Certifying the spin gap of a C₁₂H₁₂ hydrocarbon with one pentagon in the Hubbard model

The molecule is C₁₂H₁₂, with the SMILES C=CC(C=C)=C1C(=C)C=CC1=C. Its 12 carbons, numbered in that order, have one π orbital each, and the 12 bonds are 1–2–3–4–5, 6–7–8, 9–10–11–12, 3–6, 6–11 and 7–9. The Hamiltonian is H = −Σ tᵢⱼhᵢⱼ + U Σ nᵢ↑nᵢ↓, where hᵢⱼ = Σσ (c†ᵢσ cⱼσ + h.c.) hops along a bond. The hopping tᵢⱼ is 0.9 on 2–3, 3–4, 6–7, 6–11, 7–9 and 10–11, and 1.1 on the other bonds, with U = 1.5.

For 12 π electrons in this finite lattice model, E(S) is the lowest energy with total spin S. Which spin lies lowest, and by how much?

Bounds are rounded outwards (lower ones down, upper ones up). Gaps and percentages come from the rounded numbers.

The Hückel levels are −2.311, −1.728, −1.283, −1.100, −0.865, −0.373, 0.449, 0.573, 1.100, 1.543, 1.810 and 2.185, so 12 free electrons close a shell below a gap of 0.822. Atom by atom, the frontier orbitals are (0.33, 0.11, −0.36, 0.11, 0.33, −0.30, 0.15, 0.46, −0.19, −0.19, 0.15, 0.46) at −0.373 and (0.40, −0.16, −0.40, −0.16, 0.40, 0.43, 0.14, −0.34, −0.08, −0.08, 0.14, −0.34) at 0.449. The odd ring on atoms 6, 7, 9, 10 and 11 puts the graph outside Lieb's theorem. The table has the first four of the seven possible spins.

S | multiplets | free electrons | E(S) ≤ (Lanczos vector)
0 | 226,512 | −15.32 | −11.391
1 | 382,239 | −14.50 | −10.698
2 | 196,625 | −13.06 | −9.636
3 | 44,044 | −10.86 | −8.027

The trial states suggest Δ = E(1) − E(0) ≈ 0.693, but a positive lower bound on Δ needs a lower bound on E(1) above −11.391. We minimize ⟨H⟩ over moments for which ⟨A†B⟩ is a positive semidefinite matrix, and verify the dual solution in interval arithmetic. The sector enters as ⟨A†Z⟩ = 0 for Z = Σnᵢ − 12 and the total Sᶻ − S and S⁺, which annihilate a multiplet's top state. Moments are averaged over the four permutations of the atoms that preserve H. Rung 0 draws A and B from 1, cᵢσ, nᵢ, nᵢ↑nᵢ↓, cᵢ↑cᵢ↓ and the spins Sᵢ, and each later rung adds a family, all together with adjoints, spin-rotated images and i ↔ j.

rung | added | moments | seconds | E(0) ≥ | E(1) ≥ | Δ ≥ | Δ ≤
0 | – | 219 and 396 | 0.5 | −15.317 | −14.455 | −3.064 | 4.619
1 | nᵢ↓cᵢ↑ on the 12 atoms | 304 and 566 | 0.6 | −11.664 | −11.157 | 0.234 | 0.966
2 | Sᶻᵢcⱼ↑ + S⁻ᵢcⱼ↓ on the 12 bonds | 594 and 1169 | 3.2 | −11.499 | −10.904 | 0.487 | 0.801
3 | Sᶻᵢcₖ↑ + S⁻ᵢcₖ↓ on the 16 pairs i, k two bonds apart | 1214 and 2558 | 20 | −11.440 | −10.847 | 0.544 | 0.742
4 | nᵢcⱼ↑ on the 12 bonds | 1827 and 3827 | 54 | −11.435 | −10.812 | 0.579 | 0.737

Rung 1 is the first to prove Δ > 0, and the last bracket is 23% as wide as the expected gap. For the other spins, rung 1 without the condition on S⁺ gives E(S) ≥ −10.019 for all S ≥ 2. So the ground state is a singlet, and these bounds put every other spin at least 0.579 higher. The differences of each rung's two lower bounds, 0.507, 0.595, 0.593 and 0.623 from rung 1 on, are only estimates. At rung 2, a rotation-invariant mixture with only ⟨S²⟩ ≥ 2 has 594 moments and gives E(1) ≥ −11.503, a loss of 0.599. Keeping Sᶻ = 1 but dropping the condition on S⁺ gives −10.904, with no loss at these digits.

Some uncertified moments at rung 4, beside the symmetry-averaged trial states', are:

moment | S = 0, optimum | S = 0, trial | S = 1, optimum | S = 1, trial
⟨Sᶻ₁⟩ | 0.000 | 0.000 | 0.136 | 0.165
⟨Sᶻ₂⟩ | 0.000 | 0.000 | −0.004 | −0.015
⟨Sᶻ₃⟩ | 0.000 | 0.000 | 0.136 | 0.175
⟨Sᶻ₆⟩ | 0.000 | 0.000 | 0.136 | 0.168
⟨Sᶻ₇⟩ | 0.000 | 0.000 | 0.006 | −0.008
⟨Sᶻ₈⟩ | 0.000 | 0.000 | 0.186 | 0.182
⟨Sᶻ₉⟩ | 0.000 | 0.000 | 0.039 | 0.005
⟨h₁₂⟩ | 1.743 | 1.758 | 1.566 | 1.553
⟨h₂₃⟩ | 0.750 | 0.729 | 0.937 | 0.969
⟨h₃₆⟩ | 1.432 | 1.460 | 0.944 | 0.800
⟨h₆₇⟩ | 0.717 | 0.695 | 0.892 | 0.943
⟨h₇₈⟩ | 1.615 | 1.639 | 1.368 | 1.422
⟨h₇₉⟩ | 0.722 | 0.707 | 0.802 | 0.701
⟨h₉,₁₀⟩ | 1.656 | 1.671 | 1.517 | 1.666
electrons per orbital at −0.865 | 1.946 | 1.949 | 1.864 | 1.934
electrons per orbital at −0.373 | 1.883 | 1.916 | 1.126 | 1.038
electrons per orbital at 0.449 | 0.101 | 0.073 | 0.796 | 0.976
electrons per orbital at 0.573 | 0.077 | 0.069 | 0.240 | 0.071

For other values of U the first rungs give these lower bounds on Δ.

U | E(0) ≤ | E(1) ≤ | difference | rung 1 | rung 2 | rung 3
1 | −12.574 | −11.846 | 0.728 | 0.457 | 0.608 | 0.645
2 | −10.330 | −9.670 | 0.660 | 0.027 | 0.375 | 0.451
4 | −7.176 | −6.652 | 0.524 | −0.519 | 0.065 | 0.202
8 | −4.149 | −3.825 | 0.324 | −0.692 | −0.088 | 0.076
16 | −2.170 | −1.998 | 0.172 | −0.475 | −0.067 | 0.047